Which occupied and virtual blocks of T1 and T2 matter: 8 electrons in 8 orbitals of the cation CC#[NH+] with its C1–C2 bond stretched to 3.10 Å

The cation C₂H₄N⁺ (SMILES CC#[NH+], with its heavy atoms numbered from the left), with its C1–C2 bond stretched from 1.39 to 3.10 Å. Its heavy atoms lie along y. Bond lengths in Å: C2–N 1.15; C1–H6 1.10. We keep 8 electrons in 8 localized RHF/def2-SVP orbitals, and freeze the other 14. Filled in the mean field: 1 = σ(C1–H6), 2 = sp(C2), 3 = πx(C2–N), 4 = πz(C2–N). Empty: 5 = py(C1), 6 = πx*(C2–N), 7 = πz*(C2–N), 8 = σ*(C1–H6).

H = Σ h_pq E_pq + ½ Σ (pq|rs)(E_pq E_rs − δ_qr E_ps), where E_pq = a_p†a_q + b_p†b_q, and a and b annihilate up and down electrons. Our bounds are for this finite model, defined by these rounded integrals, with h_pq = h_qp, (pq|rs) = (qp|rs) = (rs|pq) and all others zero. Repulsion integrals under 4 were replaced by their mean field. All energies are in millihartree.
h11 = −2619, h22 = −3072, h33 = −3216, h44 = −3216, h55 = −2263, h66 = −2891, h77 = −2890, h88 = −1705, h12 = −4, h13 = −1, h15 = 47, h16 = 4, h18 = −84, h25 = −163, h26 = −8, h28 = −9, h36 = −27, h47 = −27, h58 = 82, h68 = −5
(11|11) = 721, (11|22) = 192, (11|33) = 128, (11|44) = 128, (11|55) = 497, (11|66) = 146, (11|77) = 146, (11|88) = 639, (22|22) = 596, (22|33) = 361, (22|44) = 361, (22|55) = 251, (22|66) = 473, (22|77) = 473, (22|88) = 184, (33|33) = 562, (33|44) = 515, (33|55) = 156, (33|66) = 512, (33|77) = 477, (33|88) = 125, (44|44) = 562, (44|55) = 156, (44|66) = 477, (44|77) = 512, (44|88) = 125, (55|55) = 604, (55|66) = 185, (55|77) = 185, (55|88) = 462, (66|66) = 554, (66|77) = 509, (66|88) = 141, (77|77) = 554, (77|88) = 141, (88|88) = 633
(15|15) = 42, (18|18) = 152, (23|23) = 18, (24|24) = 18, (25|25) = 31, (26|26) = 63, (27|27) = 63, (34|34) = 24, (36|36) = 138, (37|37) = 14, (46|46) = 14, (47|47) = 138, (58|58) = 27, (67|67) = 23
(11|12) = −7, (11|15) = 12, (11|16) = −4, (11|18) = 16, (11|25) = −53, (11|26) = 4, (11|28) = 8, (11|36) = 18, (11|47) = 18, (11|58) = −7, (22|12) = 4, (22|15) = −15, (22|18) = 19, (22|25) = 79, (22|28) = −4, (22|36) = 106, (22|47) = 106, (22|58) = −5, (33|15) = −7, (33|18) = 8, (33|25) = 47, (33|36) = −72, (33|47) = −61, (44|15) = −7, (44|18) = 8, (44|25) = 47, (44|36) = −61, (44|47) = −72, (55|15) = −13, (55|18) = 115, (55|25) = −61, (55|36) = 28, (55|47) = 28, (66|15) = −9, (66|18) = 10, (66|25) = 68, (66|36) = 19, (66|47) = 13, (77|15) = −9, (77|18) = 10, (77|25) = 68, (77|36) = 13, (77|47) = 19, (88|12) = −7, (88|15) = 11, (88|18) = −27, (88|25) = −48, (88|28) = 8, (88|36) = 17, (88|47) = 17, (88|58) = −4
(12|15) = −7, (12|18) = 4, (12|58) = −4, (15|18) = −12, (15|58) = 28, (18|25) = −15, (18|28) = −4, (18|58) = 4, (23|26) = 32, (23|35) = 4, (23|56) = 7, (24|27) = 32, (24|45) = 4, (24|57) = 7, (25|36) = 19, (25|47) = 19, (26|35) = 6, (26|56) = 14, (27|45) = 6, (27|57) = 14, (28|58) = −4, (34|37) = −5, (34|46) = −5, (34|67) = 18, (36|47) = 111, (37|46) = 14

We want the energy E of the lowest singlet to within 2, using only some blocks of the three-index conditions. A block takes each factor from one class of the mean field's orbitals: occupied (o), {1,2,3,4}; virtual (v), {5,6,7,8}. The variational 2-RDM (two-electron reduced density matrix) lower bound, or bootstrap, is a semidefinite program. Its unknowns are the one- and two-body moments (expectation values), and it minimizes ⟨H⟩ under conditions that the true state meets. The moments that it finds, the minimizer, need not be those of any state. They can be taken real, and averaged over spin rotations and the changes of orbitals' signs that leave H unchanged. We start with the sum rules ⟨N⟩ = 8, ⟨E_pq N⟩ = 8⟨E_pq⟩ and ⟨S²⟩ = 0, and with ⟨O†O⟩ ≥ 0 for every O that removes two electrons (the P condition), adds two (Q) or moves one (G). At each step we try further conditions, shortlist them, and from that list keep the cheapest that meets the target, or else the cheapest that gains at least two thirds as much as the best. A new block can be a matrix of its own, or share one with other blocks, which adds the entries between them. If it joins the last matrix that we kept, we count only the rise in cost.

For orbital 1, say, α1 = a1†a1, β1 = b1†b1, α1′ = 1 − α1, n1 = E11, m1 = 2 − n1, S1 is its spin, and z1 projects on zero occupation. A configuration lists the number of electrons in each orbital. The upper bound comes from a trial state, here the lowest singlet eigenvector, at −15276.56. Its main configurations, with their weights rounded down, are 22220000 92.4%, 22110110 2.0%, 22020200 1.2%, 22200020 1.2%, 02220002 0.74%, 20220200 0.32%. Numbers are computed in floating point unless they are called proved. Proved bounds are rounded outwards. Unproved energies and gains can be off by 1 in their last digit, as we round them so that they add up. Working uses the printed numbers, an expectation value given without working uses the unrounded moments, and a 0 may be a small number rounded.

Step 1. P, Q and G give −15296.71, which leaves a gap of 20.15. We show a few of the moments, rounded, in units of 10⁻³. We mostly pick ones that differ a lot from the trial state's, or that a test below depends on.
moment | meaning | trial state | minimizer
m2 | holes in sp(C2) | 25 | 90
n5 | electrons in py(C1) | 15 | 100
m1m2 | holes in σ(C1–H6) times holes in sp(C2) | 1 | 54
m1n5 | holes in σ(C1–H6) times electrons in py(C1) | 9 | 50
m1n8 | holes in σ(C1–H6) times electrons in σ*(C1–H6) | 34 | 43
E72² | a pair from sp(C2) to πz*(C2–N) | −113 | −218
E63E74 | electrons from πx(C2–N) to πx*(C2–N) and from πz(C2–N) to πz*(C2–N) | −273 | −320
Against the trial state, the minimizer changes the terms of H that move no electrons by +27.6. Among the others, it saves most on moving two electrons from πx(C2–N) and πz(C2–N) to πx*(C2–N) and πz*(C2–N) (−10.5), then a pair from sp(C2) to πz*(C2–N) (−6.6), then a pair from sp(C2) to πx*(C2–N) (−6.6).
With K = n5 + n6 + n7 + n8 electrons excited, ⟨K(K − 1)⟩/⟨K⟩ would be 1 for double excitations alone. It is 1.09 in the trial state and 2.70 in the minimizer, whose excitations come in larger bunches.

To find the numbered tests, we scan thousands of simple three-index inequalities at the minimizer, and pick a few that it breaks, favouring short ones with a large estimated gain.

Erdahl's T2 condition is ⟨O†O + OO†⟩ ≥ 0 for any sum O of products of a creator followed by two annihilators. The three-body terms cancel.
(1) This tests the spins and occupations of σ(C1–H6), sp(C2) and σ*(C1–H6) with the T2 operators u = b2†a1b8 and v = b2†b1a8, writing (u,v) for ⟨u†v + vu†⟩.
(u,u) = ⟨α1β2′β8 + α1′β2β8′⟩ = ⟨α1′ − α1′β2′ − α1′β8 + β2′β8⟩ = 15 − 14 − 10 + 2 = −7, which is already impossible
(v,v) = ⟨β1β2′α8 + β1′β2α8′⟩ = ⟨β1′ − β1′β2′ − β1′α8 + β2′α8⟩ = 15 − 14 − 10 + 2 = −7, which is already impossible
(u,v) = ⟨−a1†b8†b1a8⟩ = 0
For O = u + v, (O,O) = −7 + (−7) + 2(0) = −14, which is impossible. The trial state gives 4.1.

T1 is like T2, but for products of three annihilators.
(2) This tests the spins and occupations of σ(C1–H6), py(C1) and σ*(C1–H6) with the T1 operators u = b1a5a8 and v = a1a5b8.
(u,u) = ⟨β1α5α8 + β1′α5′α8′⟩ = ⟨β1′ − β1′α5 − β1′α8 + α5α8⟩ = 15 − 13 − 10 + 0 = −8, which is already impossible
(v,v) = ⟨α1α5β8 + α1′α5′β8′⟩ = ⟨α1′ − α1′α5 − α1′β8 + α5β8⟩ = 15 − 12 − 10 + 3 = −4, which is already impossible
(u,v) = ⟨−a1†b8†b1a8⟩ = 0
For O = 2u + v, (O,O) = 4(−8) + (−4) + 4(0) = −36, which is impossible. The trial state gives 0.9.

A condition's cost is its number of Lagrange multipliers: one for an equation or inequality, and r(r + 1)/2 for each spin block with r rows, which makes 6304 for P, Q and G. Its least eigenvalue is that of its matrix at the current minimizer, in the moments' units, with a row for each distinct product of operators. Its gain is the rise in the bound when we add it and solve again.
condition | cost | least eigenvalue | gain
T1 on ooo | 220 | 907 | 0.00
T1 on oov | 2380 | −19 | 8.47
T1 on ovv | 2380 | −14 | 6.10
T1 on vvv | 220 | 901 | 0.00
T2 on o†oo | 2380 | −6.0 | 0.12
T2 on o†ov | 10336 | −9.3 | 4.15
T2 on o†vv | 2380 | 900 | 0.00
T2 on v†oo | 2380 | 896 | 0.00
T2 on v†ov | 10336 | −14 | 7.29
T2 on v†vv | 2380 | −1.8 | 0.10
We keep T1 on oov, and the gap falls to 11.68.

Step 2. The unit is now 10⁻⁴.
moment | meaning | trial state | minimizer
m2 | holes in sp(C2) | 249 | 698
n5 | electrons in py(C1) | 149 | 569
m1m2 | holes in σ(C1–H6) times holes in sp(C2) | 14 | 387
m1n5 | holes in σ(C1–H6) times electrons in py(C1) | 91 | 334
E73E64 | electrons from πx(C2–N) to πz*(C2–N) and from πz(C2–N) to πx*(C2–N) | 698 | 441
⟨K(K − 1)⟩/⟨K⟩ is 2.19, against 1.09 in the trial state.

(3) This tests the spins and occupations of σ(C1–H6), py(C1) and σ*(C1–H6) with the T1 operators u = a1a5b8 and v = a1b5a8.
(u,u) = ⟨α1α5β8 + α1′α5′β8′⟩ = ⟨α1′ − α1′α5 − α1′β8 + α5β8⟩ = 132 − 80 − 97 + 40 = −5, which is already impossible
(v,v) = ⟨α1β5α8 + α1′β5′α8′⟩ = ⟨α1′ − α1′β5 − α1′α8 + β5α8⟩ = 132 − 87 − 102 + 40 = −17, which is already impossible
(u,v) = ⟨−a5†b8†b5a8⟩ = −27
For O = u + v, (O,O) = −5 + (−17) + 2(−27) = −76, which is impossible. The trial state gives 4.8.

(4) This tests a diagonal element of T2 on σ(C1–H6), sp(C2) and σ*(C1–H6), with u = a2†a1a8.
(u,u) = ⟨α1α2′α8 + α1′α2α8′⟩ = ⟨α1′ − α1′α2′ − α1′α8 + α2′α8⟩ = 132 − 95 − 102 + 29 = −36, which is impossible. The trial state gives 20.8.

From here on we list a block on its own only if its least eigenvalue is negative, and among the six lowest for single blocks. We try only a few shared matrices: up to five that add a block to the last matrix that we kept and, from step 3, up to two that pair new blocks of the other type, T1 or T2. Where there are more to choose from, we compare their least eigenvalues, and favour low ones. We solve with 12 conditions, and list 7.
condition | cost | least eigenvalue | gain
T1 on ovv | 2380 | −47 | 2.27
T2 on o†ov | 10336 | −48 | 0.88
T2 on v†ov | 10336 | −53 | 0.51
T2 on v†vv | 2380 | −12 | 0.07
T1 on oov and ooo in one matrix | 1596 | −7.4 | 0.18
T1 on oov and ovv in one matrix | 7052 | −65 | 5.48
T1 on oov and vvv in one matrix | 1596 | −135 | 2.22
The last addition has cut the gain of T2 on v†ov from 7.29 to 0.51. We keep T1 on oov and ovv in one matrix, and the gap falls to 6.20.

Step 3.
moment | meaning | trial state | minimizer
n5 | electrons in py(C1) | 149 | 326
z2 | sp(C2) empty | 84 | 170
m2n5 | holes in sp(C2) times electrons in py(C1) | 138 | 451
m4n7 | holes in πz(C2–N) times electrons in πz*(C2–N) | 812 | 954
E63E74 | electrons from πx(C2–N) to πx*(C2–N) and from πz(C2–N) to πz*(C2–N) | −2729 | −3031
⟨K(K − 1)⟩/⟨K⟩ is 1.97, against 1.09 in the trial state.

(5) This tests the amplitude for moving a pair from sp(C2) to πz*(C2–N) with the T1 operators u = a4a7b7 and v = a2b2a4.
(u,u) = ⟨α4α7β7 + α4′α7′β7′⟩ = ⟨α4′ − α4′α7 − α4′β7 + α7β7⟩ = 305 − 290 − 187 + 210 = 38
(v,v) = ⟨α2β2α4 + α2′β2′α4′⟩ = ⟨1 − α2′ − β2′ − α4′ + α2′β2′ + α2′α4′ + β2′α4′⟩ = 10000 − 208 − 208 − 305 + 170 + 47 + 64 = 9560
(u,v) = ⟨a7†b7†b2a2⟩ = −796
For O = 13u + v, (O,O) = 169(38) + 9560 + 26(−796) = −4714, which is impossible. The trial state gives 1406.

(6) This tests the amplitude for moving a pair from sp(C2) to πz*(C2–N) with the T2 operators u = b2†a2a5, v = b2†a4a7 and w = b7†a2a4.
(u,u) = ⟨α2β2′α5 + α2′β2α5′⟩ = ⟨α2′ − α2′β2′ − α2′α5 + β2′α5⟩ = 208 − 170 − 131 + 95 = 2
(v,v) = ⟨β2′α4α7 + β2α4′α7′⟩ = ⟨α4′ − β2′α4′ + β2′α7 − α4′α7⟩ = 305 − 64 + 111 − 290 = 62
(w,w) = ⟨α2α4β7′ + α2′α4′β7⟩ = ⟨1 − α2′ − α4′ − β7 + α2′α4′ + α2′β7 + α4′β7⟩ = 10000 − 208 − 305 − 350 + 47 + 111 + 187 = 9482
(u,v) = ⟨a4†a7†a5a2⟩ = −13
(u,w) = ⟨−a5†b7†b2a4⟩ = 335
(v,w) = ⟨a7†b7†b2a2⟩ = −796
For O = 11u − 8v − w, (O,O) = 121(2) + 64(62) + 9482 − 176(−13) − 22(335) + 16(−796) = −4126, which is impossible. The trial state gives 2733.

We solve with 12 conditions, and list 6.
condition | cost | least eigenvalue | gain
T2 on o†ov | 10336 | −12 | 0.07
T2 on v†ov | 10336 | −6.4 | 0.01
T1 on oov, ovv and ooo in one matrix | 2972 | −56 | 1.04
T1 on oov, ovv and vvv in one matrix | 2972 | −54 | 1.43
T2 on o†ov and v†oo in one matrix | 22444 | −50 | 0.66
T2 on o†oo and o†ov in one matrix | 22444 | −26 | 0.27
We keep T1 on oov, ovv and vvv in one matrix, and the gap falls to 4.77.

Step 4.
moment | meaning | trial state | minimizer
z2 | sp(C2) empty | 84 | 124
m1n6 | holes in σ(C1–H6) times electrons in πx*(C2–N) | 13 | 227
m1n7 | holes in σ(C1–H6) times electrons in πz*(C2–N) | 13 | 238
S2·S5 | spin correlation of sp(C2) and py(C1) | −40 | −56
E63E74 | electrons from πx(C2–N) to πx*(C2–N) and from πz(C2–N) to πz*(C2–N) | −2729 | −2916
Against the trial state, the minimizer changes the terms of H that move no electrons by +9.0. Among the others, it saves most on moving two electrons from πx(C2–N) and πz(C2–N) to πx*(C2–N) and πz*(C2–N) (−4.2), then a pair from πx(C2–N) to πx*(C2–N) (−1.6), then a pair from πz(C2–N) to πz*(C2–N) (−1.6).
⟨K(K − 1)⟩/⟨K⟩ is 1.73, against 1.09 in the trial state.

(7) This tests the amplitude for moving two electrons from πz(C2–N) and py(C1) to sp(C2) and πz*(C2–N) with the T2 operators u = b2†a2a5, v = b3†a2a6 and w = b4†a2a7.
(u,u) = ⟨α2β2′α5 + α2′β2α5′⟩ = ⟨α2′ − α2′β2′ − α2′α5 + β2′α5⟩ = 157 − 124 − 89 + 52 = −4, which is already impossible
(v,v) = ⟨α2β3′α6 + α2′β3α6′⟩ = ⟨α2′ − α2′β3′ − α2′α6 + β3′α6⟩ = 157 − 35 − 66 + 180 = 236
(w,w) = ⟨α2β4′α7 + α2′β4α7′⟩ = ⟨α2′ − α2′β4′ − α2′α7 + β4′α7⟩ = 157 − 35 − 64 + 179 = 237
(u,v) = ⟨−a6†b2†b3a5⟩ = 43
(u,w) = ⟨−a7†b2†b4a5⟩ = 44
(v,w) = ⟨−a7†b3†b4a6⟩ = 68
For O = 6u − v − w, (O,O) = 36(−4) + 236 + 237 − 12(43) − 12(44) + 2(68) = −579, which is impossible. The trial state gives 288.

We solve with 10 conditions, and list 6.
condition | cost | least eigenvalue | gain
T2 on o†ov | 10336 | −16 | 0.10
T2 on v†ov | 10336 | −2.9 | 0.00
T2 on v†vv | 2380 | −0.83 | 0.00
T1 on oov, ovv, vvv and ooo in one matrix | 3388 | −16 | 0.46
T2 on o†vv and v†ov in one matrix | 22444 | −23 | 0.03
T2 on o†ov and v†ov in one matrix | 41152 | −19 | 0.18
We keep T1 on oov, ovv, vvv and ooo in one matrix, and the gap falls to 4.31.

In one more step we solve with 8 conditions, but the one that we would keep narrows the gap by only 3%. We stop without it.

T2′ extends T2 by letting each of its two squares add its own single annihilators, on any of the same orbitals, to O.
These four additions cost 15792, and fall short of the target. For comparison, P, Q and G would leave 4.31 with all of T1 at a cost of 15792, or 0.83 with all of T2′ at a cost of 164856.

For the conditions that we kept, the Lagrange multipliers write H as a constant plus terms with nonnegative expectation values (a sum-of-squares certificate, too long to print). Rounding them and the trial state, checking in exact arithmetic and rounding the result outwards proves −15280.87 ≤ E ≤ −15276.55.
Evaluating the certificate in the trial state shows where the remaining gap is, rounded so as to add up: 0.20 in P, 0.44 in Q, 2.26 in G and 1.41 in T1 on oov, ovv, vvv and ooo in one matrix.